Hydrogen in a hard sphere with an electric field

In atomic units and without spin, H = ½p² − 1/r + 0.05z in the continuum ball r < 6, with ψ = 0 at its wall. Enclose E, the lowest level with L_z = 0. Levels are counted within that sector.

Bounds are rounded outwards (lower ones and floors down, upper ones up). Gaps come from the printed numbers.

Split off U = 0.05z, which is at least −0.3 in the ball. The rest separates, and local energies bound its first levels:
level | orbital | at least | with U = −0.3
1 | 1s | −0.4993 | −0.7993
2 | 2p | −0.0556 | −0.3556
3 | 2s | 0.0127 | −0.2873
4 | 3d | 0.1803 | −0.1197

Try f = (6 − r)Y(0, 0), where Y(ℓ, m) are normalized spherical harmonics with Condon–Shortley signs.
  zY(0, 0) = r[(√3/3)Y(1, 0)], and ⟨r⟩ = 3.
With ⟨½p²⟩ = 5/36 and ⟨1/r⟩ = 5/12, E ≤ 5/36 − 5/12 ≤ −0.2777, and the variance is 0.09345. Temple's bound E ≥ ⟨H⟩ − variance/(ρ − ⟨H⟩) needs a floor ρ under level 2 but above ⟨H⟩, and −0.3556 is too low.

To raise it, replace U by sU − 0.3(1 − s), so that every level rises with s. A floor ρ for one level then stays valid at larger s. There, each negative root of (H − ρ)v = μ(H − ρ)²v in a basis gives a floor ρ + 1/μ for one of the levels below (Lehmann). With 105 polynomials, and each s chosen beforehand from their Ritz values:
s | floor used | new floors, from level 1 | seconds, given the matrices
0.45 | −0.1197 for level 4 | −0.6654, −0.2407, −0.1393 | 0.005
0.9 | −0.1393 for level 3 | −0.5335, −0.1467 | 0.004
With ρ = −0.1467 as the floor for level 2, the single function f gives about −0.27778 − 0.09345/0.1311, so E ≥ −1.00. Four orthogonal functions, each normalized, do better:
function | row of H | row of H² | coefficient
(6 − r)Y(0, 0) | −0.2778, 0.2205, 0.0926, 0 | 0.1706, −0.1168, −0.0135, 0.0284 | 10
(6 − r)(r − 3)Y(0, 0) | 0.2205, 0, 0.0612, 0.0791 | −0.1168, 0.3017, 0.0391, 0.0804 | −1
r(6 − r)Y(1, 0) | 0.0926, 0.0612, 0, 0.1721 | −0.0135, 0.0391, 0.0657, 0.1778 | −6
r(6 − r)(r − 15/4)Y(1, 0) | 0, 0.0791, 0.1721, 0.5333 | 0.0284, 0.0804, 0.1778, 0.8028 | 1
That mixture has ⟨H⟩ ≈ −44.2577/138 ≈ −0.3207, ⟨H²⟩ ≈ 23.2285/138 ≈ 0.1683 and variance 0.0655, so −0.70 ≤ E ≤ −0.32.

Lehmann's lower bound is Temple's for the best mixture. Here it and Ritz's upper bound use polynomials in r, x, y and z that vanish at the wall, and Δ ≈ 0.378 is the distance to level 2.
degree | functions | Lehmann from −0.3556 | Lehmann from −0.1467 | Ritz | gap/Δ | seconds, given the matrices
1 | 1 | no bound | −1.00 | −0.27 | 1.9 | 0.003
2 | 3 | −2.9 | −0.75 | −0.40 | 0.93 | 0.003
3 | 6 | −1.23 | −0.67 | −0.47 | 0.53 | 0.003
4 | 10 | −0.72 | −0.578 | −0.500 | 0.21 | 0.003
5 | 15 | −0.532 | −0.515 | −0.504 | 0.029 | 0.003
7 | 28 | −0.50463 | −0.504549 | −0.504497 | 1.4e-4 | 0.004
9 | 45 | −0.50449848 | −0.504498351 | −0.504498260 | 2.4e-7 | 0.005

The best function has ⟨z⟩ ≈ −0.215 (f has 0), and its largest weights are 0.9881 on Y(0, 0), 0.0117 on Y(1, 0), 1.5e-4 on Y(2, 0) and 1.6e-6 on Y(3, 0) (uncertified).

Scaling the applied field:
factor | steps in s | level 2's floor before | after | lower | upper
0.1 | 0 | −0.0856 | −0.0856 | −0.499329 | −0.499328
0.3 | 1 | −0.1456 | −0.0877 | −0.499736 | −0.499734
0.7 | 2 | −0.2656 | −0.0972 | −0.501798 | −0.501797
1 | 2 | −0.3556 | −0.1467 | −0.504499 | −0.504498
1.3 | 3 | −0.4456 | −0.1597 | −0.508288 | −0.508287